Handy–Bessis bounds for a superconducting island with Josephson energy −3 cos φ + 20 sin 2φ + sin 3φ

A superconducting island has H = 4n² + V in units of its charging energy e²/2C, with V = −3 cos φ + 20 sin 2φ + sin 3φ. The phase φ has period 2π, and n = −i d/dφ counts Cooper pairs, with no cut-off. V has a local minimum of −22.9 at φ ≈ −0.738; a local minimum of −17.3 at φ ≈ 2.30; a local maximum of 18.6 at φ ≈ 0.785; a local maximum of 21.4 at φ ≈ −2.36. Bound the lowest level, E₀.

Bounds, including derived ones, are rounded outwards (lower ones down, upper ones up). Widths come from the printed numbers.

The lowest state has no node, so cₜ = ∫ψ cos tφ dφ and sₜ = ∫ψ sin tφ dφ are the moments of a positive measure. For a test function h, (H − E)h = R with
  R = −4h″ + (−3 cos φ + 20 sin 2φ + sin 3φ − E)h.
At E = E₀, ∫Rψ dφ = 0. Taking h = cos tφ and sin tφ gives
  −1.5cₜ₊₁ + [4t² − E]cₜ − 1.5cₜ₋₁ + 0.5sₜ₊₃ + 10sₜ₊₂ − 10sₜ₋₂ − 0.5sₜ₋₃ = 0
  −0.5cₜ₊₃ − 10cₜ₊₂ + 10cₜ₋₂ + 0.5cₜ₋₃ − 1.5sₜ₊₁ + [4t² − E]sₜ − 1.5sₜ₋₁ = 0
With c₀ = 1, in terms of E, c₁, s₁, c₂, s₂ and c₃,
  s₃ = E + 3c₁ − 20s₂
  c₄ = 20c₁ + 8s₁ − 2Es₁ + c₂ − 3s₂ − 20c₃
  s₄ = 3 − 20E − 68c₁ + 2Ec₁ − 20s₁ + 3c₂ + 399s₂
  c₅ = 20 − 3E − 408c₁ − 163s₁ + 40Es₁ − 20c₂ + 152s₂ − 2Es₂ + 400c₃
  s₅ = −60 + 400E + 1363c₁ − 40Ec₁ + 399s₁ − 92c₂ + 2Ec₂ − 7980s₂ + 3c₃

Their Toeplitz matrix must be positive. Where that fails, some h has R > 0, which the integral above forbids at E₀. At E = −15,
  h = 560 + 100 cos φ + 150 sin φ − 100 cos 2φ − 300 sin 2φ − cos 3φ − 100 sin 3φ
  h″ = −100 cos φ − 150 sin φ + 400 cos 2φ + 1200 sin 2φ + 9 cos 3φ + 900 sin 3φ
  R = 5200 + 720 cos φ + 4260 sin φ − 3173.5 cos 2φ + 1875 sin 2φ − 1401 cos 3φ − 3090 sin 3φ + 2926.5 cos 4φ − 800 sin 4φ + 1150 cos 5φ − 60 sin 5φ + 50 cos 6φ − 0.5 sin 6φ
R is positive, with minimum 180 at φ ≈ 2.48. As h > 0 too, the local energy E + R/h exceeds E, and E₀ > −15 (Barta).
The table has the best bounds found as more moments are used, each with an exactly checked h. Diagonalization guides the search for E. The interval's width is relative to the first excitation energy, E₁ − E₀ ≈ 4.45.

moments up to | matrix size | E₀ | width | seconds
harmonic 4 | 5 | [−21.6, 19.6] | 9.3 | 0.03
harmonic 6 | 7 | [−14.0, 0.1] | 3.2 | 0.02
harmonic 8 | 9 | [−11.18, −10.38] | 0.18 | 0.05
harmonic 10 | 11 | [−10.798, −10.744] | 0.012 | 0.09
harmonic 12 | 13 | [−10.7722, −10.7699] | 5.2×10⁻⁴ | 0.1
harmonic 14 | 15 | [−10.771074, −10.771010] | 1.4×10⁻⁵ | 0.1
harmonic 16 | 17 | [−10.7710427, −10.7710413] | 3.1×10⁻⁷ | 0.2

E₀ is concave in the coefficient of sin 2φ in V, with slope ⟨sin 2φ⟩. The same method gives E₀ ≥ −10.2904438 at 19.3 and E₀ ≥ −11.2554582 at 20.7. The chords to E₀ ≤ −10.7710413 at 20 put ⟨sin 2φ⟩ in [−0.6921, −0.6865], and diagonalization gives −0.6893.

Perturbation theory about the free island multiplies its lowest state by 1 + h₁ + h₂ + …, with
  h₁ = (27 cos φ − 45 sin 2φ − sin 3φ)/36
  h₂ = (23400 cos φ − 243000 sin φ + 7290 cos 2φ − 2700 sin 2φ − 27000 sin 3φ − 20250 cos 4φ − 675 sin 4φ − 936 cos 5φ − 10 cos 6φ)/103680
Its partial sums, of the terms as rounded, compare with the best bounds on E₀ as follows.

order | energy term | sum | (sum − nearer bound)/(E₁ − E₀)
0 and 1 | 0 | 0 | 2.4
2 | −491/36 ≈ −13.64 | −13.64 | −0.64
3 | −35/48 ≈ −0.73 | −14.37 | −0.81
4 | ≈ 0.92 | −13.45 | −0.60
5 | ≈ −2.78 | −16.23 | −1.2
6 | ≈ −6.53 | −22.76 | −2.7

Let E* be the lowest level for V = −3 cos φ + 10 sin 2φ + sin 3φ. With test functions h,
  R = −4h″ + (−3 cos φ + 10 sin 2φ + sin 3φ − E)h
  −1.5cₜ₊₁ + [4t² − E]cₜ − 1.5cₜ₋₁ + 0.5sₜ₊₃ + 5sₜ₊₂ − 5sₜ₋₂ − 0.5sₜ₋₃ = 0
  −0.5cₜ₊₃ − 5cₜ₊₂ + 5cₜ₋₂ + 0.5cₜ₋₃ − 1.5sₜ₊₁ + [4t² − E]sₜ − 1.5sₜ₋₁ = 0
  s₃ = E + 3c₁ − 10s₂
  c₄ = 10c₁ + 8s₁ − 2Es₁ + c₂ − 3s₂ − 10c₃
  s₄ = 3 − 10E − 38c₁ + 2Ec₁ − 10s₁ + 3c₂ + 99s₂
At E = −7,
  h = 500 + 100 cos φ − 200 sin 2φ − cos 3φ − 50 sin 3φ
  h″ = −100 cos φ + 800 sin 2φ + 9 cos 3φ + 450 sin 3φ
  R = 2325 − 750 cos φ + 805 sin φ − 148.5 cos 2φ + 525 sin 2φ − 43 cos 3φ − 850 sin 3φ + 1001.5 cos 4φ + 125 sin 4φ + 350 cos 5φ − 5 sin 5φ + 25 cos 6φ − 0.5 sin 6φ
R is positive, with minimum 75 at φ ≈ −0.765. Also h > 0, so E* > −7.
At E = −1.8,
  h = 1.5 − 8 cos φ + 7.3 sin φ − 0.7 cos 2φ + cos 3φ + 1.2 sin 3φ
  h″ = 8 cos φ − 7.3 sin φ + 2.8 cos 2φ − 9 cos 3φ − 10.8 sin 3φ
  R = 15.3 − 7.35 cos φ − 3.01 sin φ + 1.69 cos 2φ − 1.75 sin 2φ + 2.35 cos 3φ + 6.86 sin 3φ − 5.15 cos 4φ − 9.3 sin 4φ − 6 cos 5φ + 4.65 sin 5φ − 0.6 cos 6φ + 0.5 sin 6φ
R is positive, with minimum 0.22 at φ ≈ −0.0133. Here h changes sign at φ ≈ −2.01 and 0.637. Kept only where h < 0, so that hR < 0, the test function is a trial state of energy below E, so E* < −1.8.
Moments up to harmonic 16 put E* in [−4.42443390, −4.42443375], and E* − E₀ in [6.34660740, 6.34660895].